Electrons at fillings 1/7, 3/10 and 4/9 of graphene's N = 2 Landau level, with Rytova–Keldysh screening

Spin-polarized electrons on the infinite plane are confined to graphene's N = 2 Landau level, with ν particles per flux quantum. Lengths are in magnetic lengths ℓ, and energies in e²/ℓ. The sheet is polarizable, with screening length 1.5. The pair potential is v(r) = ∫₀^∞ exp(−z) dz/√(r² + 2.25z²), with transform v̂(k) = 2π/(k(1 + 1.5k)). The level's form factor is F = 1 − (3/4)x + (1/16)x², with x = k². We bound ε, the least interaction energy per particle less the uniform mean field, in this projected model.

Bounds are rounded outwards: lower ones and their terms down, and upper ones (the trial states' energies) up. Gaps and percentages come from the printed numbers.

The guiding centres Rⱼ have a structure factor s = ⟨|Σⱼ exp(ik·Rⱼ)|²⟩/N ≥ 0, averaged over angles and without the mean density's peak. Write x = k² and [f] = ∫s f exp(−x/2) dx. A particle has on average aₘ = 2ν − 2(−1)ᵐ + [Lₘ] ≥ 0 partners of relative angular momentum m, with Laguerre's Lₘ(x). The statistics make aₘ = 0 for even m. With U = (1 − (3/4)x + (1/16)x²)² v̂/(4π), ε = ε₀ + [U]/2, where ε₀ = −½∫U exp(−x/2) dx = −0.21574, rounded down. Since s ≥ 0, any W ≤ U has [W] ≤ [U]. A certificate is a W whose moment the constraints bound from below. Interval arithmetic proves each inequality for all x > 0.

Those are the pair constraints. For three-fermion operators O, ⟨O†O + OO†⟩ ≥ 0 gives matrix conditions on the same unknowns. T2 is for a pair with odd m and a hole with angular momentum j about it, up to some m + j. Its diagonal is aₘ/4 + [ψ] ≥ 1, where ψ = 2(i!/(i + l)!) xˡ Lᵢ⁽ˡ⁾(x)² exp(−x/2), i = min(m, j) and l = |m − j|. T1 is for three particles, up to some total angular momentum, and starts with 3a₁ + a₃ ≥ 16 − 16/(3ν).

ν = 1/7.
W = 0.07492L₀ + 0.04149L₁ + 0.03959L₂ + 0.03009L₃ + 0.01806L₄ + 0.00864L₅ + 0.00352L₆ + 0.00119L₇ = 0.2175 − 0.35583x + 0.40241x²/2 − 0.30078x³/6 + 0.15571x⁴/24 − 0.05475x⁵/120 + 0.01185x⁶/720 − 0.00119x⁷/5040 ≤ U

x | 0.5 | 1.1 | 2 | 4.2 | 7 | 9.8 | 15
U | 0.1408 | 0.0116 | 0.0071 | 0.0657 | 0.0536 | 0.0034 | 0.2756
W | 0.0840 | 0.0116 | −0.0002 | 0.0657 | 0.0423 | 0.0030 | 0.0773

So [W] = 0.10936 − 0.435ν + 0.04149a₁ + 0.03009a₃ + 0.00864a₅ + 0.00119a₇, and ε ≥ −0.21574 + 0.02360 = −0.19214.

ν = 3/10.
W = 0.0164L₀ + 0.0102L₂ + 0.0098L₃ + 0.0051L₄ + 0.0012L₅ = 0.0427 − 0.0762x + 0.0822x²/2 − 0.0422x³/6 + 0.0111x⁴/24 − 0.0012x⁵/120 ≤ U

x | 0.5 | 1 | 1.7 | 4 | 6.5 | 10 | 15.2
U | 0.1408 | 0.0195 | 0.0012 | 0.0625 | 0.0619 | 0.0017 | 0.3057
W | 0.0140 | 0.0010 | 0.0011 | 0.0535 | 0.0619 | −0.0176 | 0.2548

So [W] = 0.0414 − 0.0854ν + 0.0098a₃ + 0.0012a₅, and ε ≥ −0.21574 + 0.00789 = −0.20785.

ν = 4/9.
W = 0.01243L₀ + 0.00792L₂ + 0.00665L₃ + 0.00278L₄ − 0.00042L₆ = 0.02936 − 0.04439x + 0.03825x²/2 − 0.00937x³/6 − 0.00352x⁴/24 + 0.00252x⁵/120 − 0.00042x⁶/720 ≤ U

x | 0.5 | 1 | 1.6 | 4 | 7.6 | 10 | 15.4
U | 0.1408 | 0.0195 | 0.0002 | 0.0625 | 0.0420 | 0.0017 | 0.3377
W | 0.0117 | 0.0024 | 0.0001 | 0.0394 | 0.0419 | −0.0137 | 0.3371

So [W] = 0.03212 − 0.05872ν + 0.00665a₃, and ε ≥ −0.21574 + 0.00301 = −0.21273.

Upper bounds come from Hartree–Fock states. Uniform occupation gives νε₀, and each density wave adds its direct energy less its exchange.

State | ν = 1/7 | ν = 3/10 | ν = 4/9
uniform occupation | −0.0308 | −0.0647 | −0.0958
stripes | −0.1553 (period 6.4) | −0.1802 (period 5.7) | −0.1912 (period 5.6)
triangular Wigner crystal | −0.1818 | −0.1872 | −0.1871
triangular crystal of 2-particle bubbles | −0.1428 | −0.1900 | −0.1946
triangular crystal of 3-particle bubbles | −0.0883 | −0.1728 | −0.1931
triangular crystal of 4-particle bubbles | – | −0.1484 | −0.1857

Optimized lower bounds follow, first from the pair constraints up to a given m, and last with one group of them left out.

Constraints | ν = 1/7 | ν = 3/10 | ν = 4/9 | Time
s ≥ 0 alone | −0.2158 | −0.2158 | −0.2158 | –
m ≤ 1 | −0.2158 | −0.2158 | −0.2158 | 0.04 s
m ≤ 3 | −0.2100 | −0.2131 | −0.2151 | 0.04 s
m ≤ 5 | −0.1968 | −0.2077 | −0.2133 | 0.07 s
m ≤ 7 | −0.1922 | −0.2077 | −0.2128 | 0.09 s
m ≤ 11 | −0.1904 | −0.2076 | −0.2127 | 0.09 s
m ≤ 15 | −0.1904 | −0.2076 | −0.2126 | 0.1 s
m ≤ 19 | −0.1903 | −0.2075 | −0.2126 | 0.1 s
pairs and T1 to 15 | −0.1903 | −0.2075 | −0.2101 | 0.2 s
pairs and T2 to 4 | −0.1903 | −0.2075 | −0.2121 | 0.2 s
pairs and T2 to 10 | −0.1903 | −0.2061 | −0.2087 | 0.4 s
pairs and T1 to 15 and T2 to 16 | −0.1901 | −0.2041 | −0.2075 | 1.2 s
m ≤ 19 without the statistics' zeros | −0.1903 | −0.2076 | −0.2133 | –
m ≤ 19 without aₘ ≥ 0 | −0.2154 | −0.2155 | −0.2155 | –

With gaps relative to the best trial state's gain over uniform occupation:
At ν = 1/7, −0.1901 ≤ ε ≤ −0.1818 (5.5%); T1 and T2 close 2.4% of the gap that pairs leave.
At ν = 3/10, −0.2041 ≤ ε ≤ −0.1900 (11%); T1 and T2 close 19% of the gap that pairs leave.
At ν = 4/9, −0.2075 ≤ ε ≤ −0.1946 (13%); T1 and T2 close 28% of the gap that pairs leave.

The first amplitudes at the relaxations' optima are uncertified, and 0 means under 0.0005.

m | 1 | 3 | 5 | 7
pseudopotential Vₘ | 0.317 | 0.266 | 0.215 | 0.183
ν = 1/7: aₘ with pair constraints | 0 | 0 | 0 | 0
with T1 and T2 | 0 | 0 | 0 | 0
in the best trial state | 0 | 0.01 | 0.10 | 0.39
ν = 3/10: aₘ with pair constraints | 0.55 | 0 | 0 | 5.56
with T1 and T2 | 0.68 | 0 | 1.18 | 1.43
in the best trial state | 1.02 | 0.20 | 0.74 | 1.33
ν = 4/9: aₘ with pair constraints | 1.55 | 0 | 1.69 | 4.81
with T1 and T2 | 1.45 | 0.46 | 2.36 | 1.67
in the best trial state | 1.26 | 1.22 | 1.97 | 2.29